Delsarte–Yudin bounds for 62 particles on the sphere S⁵ with the flat-topped repulsion exp(−r⁴)

N = 62 classical particles lie on the unit sphere in ℝ⁶, and r is the chord between two. The energy E sums exp(−r⁴) over all 1891 pairs, and E₀ is its minimum. Particles may coincide.

Bounds are rounded outwards (lower ones down, upper ones up). Gaps and the slack on the trial come from the printed bounds, and shares of the slack are rounded so that they add up.

Write exp(−r⁴) as f(t), with t = x·y = 1 − r²/2. The zonal polynomials of S⁵ are P₁ = t, P₂ = (6t² − 1)/5, P₃ = (8t³ − 3t)/5, P₄ = (80t⁴ − 48t² + 3)/35, P₅ = (24t⁵ − 20t³ + 3t)/7, … By the addition theorem, each structure factor S_k = 1 + (1/31) Σ_pairs P_k(t) is a sum of squares. For h = Σ c_k P_k,
E = 1922 c₀ − 31 h(1) + Σ_pairs (f − h) + 31 Σ_(k≥1) c_k S_k,
so E₀ ≥ 1922 c₀ − 31 h(1) if h ≤ f and c₁, c₂, … ≥ 0. Numerically f = 0.125 + 0.411 P₁ + 0.538 P₂ + 0.293 P₃ − 0.0759 P₄ − 0.221 P₅ − 0.125 P₆ + … The negative P₄ term rules out h = f.

Linear programs find h, and interval arithmetic proves h ≤ f. The dual optimum (uncertified) gives a particle w partners at each contact point t, and its first negative S_k shows the least degree worth trying next.
degree | t (w) with w ≥ 0.01 | f(t) | lower bound | next S_k ≤ −0.002 (k ≤ 14) | seconds
1 | −0.016 (61) | 0.016 | 30 | S₂ = −11 | 0.09
2 | −1 (8.3), 0.139 (52.7) | 1×10⁻⁷, 0.052 | 84.1 | S₃ = −11 | 0.1
3 | −0.659 (13.6), 0.116 (44.5), 1 (2.8) | 2×10⁻⁵, 0.044, 1 | 148.05 | – | 0.1

The best of 300 descents puts the particles on 20 sites, to within r = 0.02: 2 sites holding 4 and 18 sites holding 3. Between sites t runs from −0.663 to 0.308. Its S_k start 0.0052, 0.036, 0.044, 2.9, 6.7, 2.8. Its verified energy gives 148.05 ≤ E₀ ≤ 153.13. Random positions average 236.83, so the correlation energy (the amount that the upper bound saves) is 83.70. Relative to the correlation energy, the gap is 147% at degree 1, 82% at 2 and 6.1% at 3.

A short certificate is exactly
h = 0.0929 + 0.312 P₁ + 0.39 P₂ + 0.205 P₃,
with h ≤ f proved on 10 subintervals. It has h(1) = 0.9999 against f(1) = 1, so E₀ ≥ 147.55. Its slack on the trial is 5.58. From unrounded values, the S_k supply 13.7% of that, including S₂ (7.7%) and S₃ (5.1%). The table shares out the rest, assigning the trial's pairs to the nearest local minimum of f − h.
t | P₁, P₂, P₃ | f | h | pairs | share of slack
−0.661 | −0.661, 0.324, −0.065 | 2×10⁻⁵ | −0.0003 | 576 | 23.7%
0.117 | 0.117, −0.184, −0.068 | 0.0442 | 0.0439 | 1249 | 62.5%
1 | 1, 1, 1 | 1.0000 | 0.9999 | 66 | 0.1%

The same h gives E₀ ≥ 0.04645N² − 0.49995N for every N.
N | lower | trial's sites × occupancy | upper
60 | 137.22 | 1×4 + 18×3 + 1×2 | 142.50
61 | 142.34 | 2×4 + 17×3 + 1×2 | 147.98
62 | 147.55 | 2×4 + 18×3 | 153.13
63 | 152.86 | 3×4 + 17×3 | 158.79
64 | 158.26 | 4×4 + 16×3 | 164.57

Must particles come close? If all pairs have r ≥ r₀, h ≤ f is only needed there, and degree 14 gives E ≥ 148.97 for r₀ = 0.1, E ≥ 151.67 for r₀ = 0.2 and E ≥ 155.95 for r₀ = 0.3. The last exceeds the upper bound, so every ground state has a pair with r < 0.3.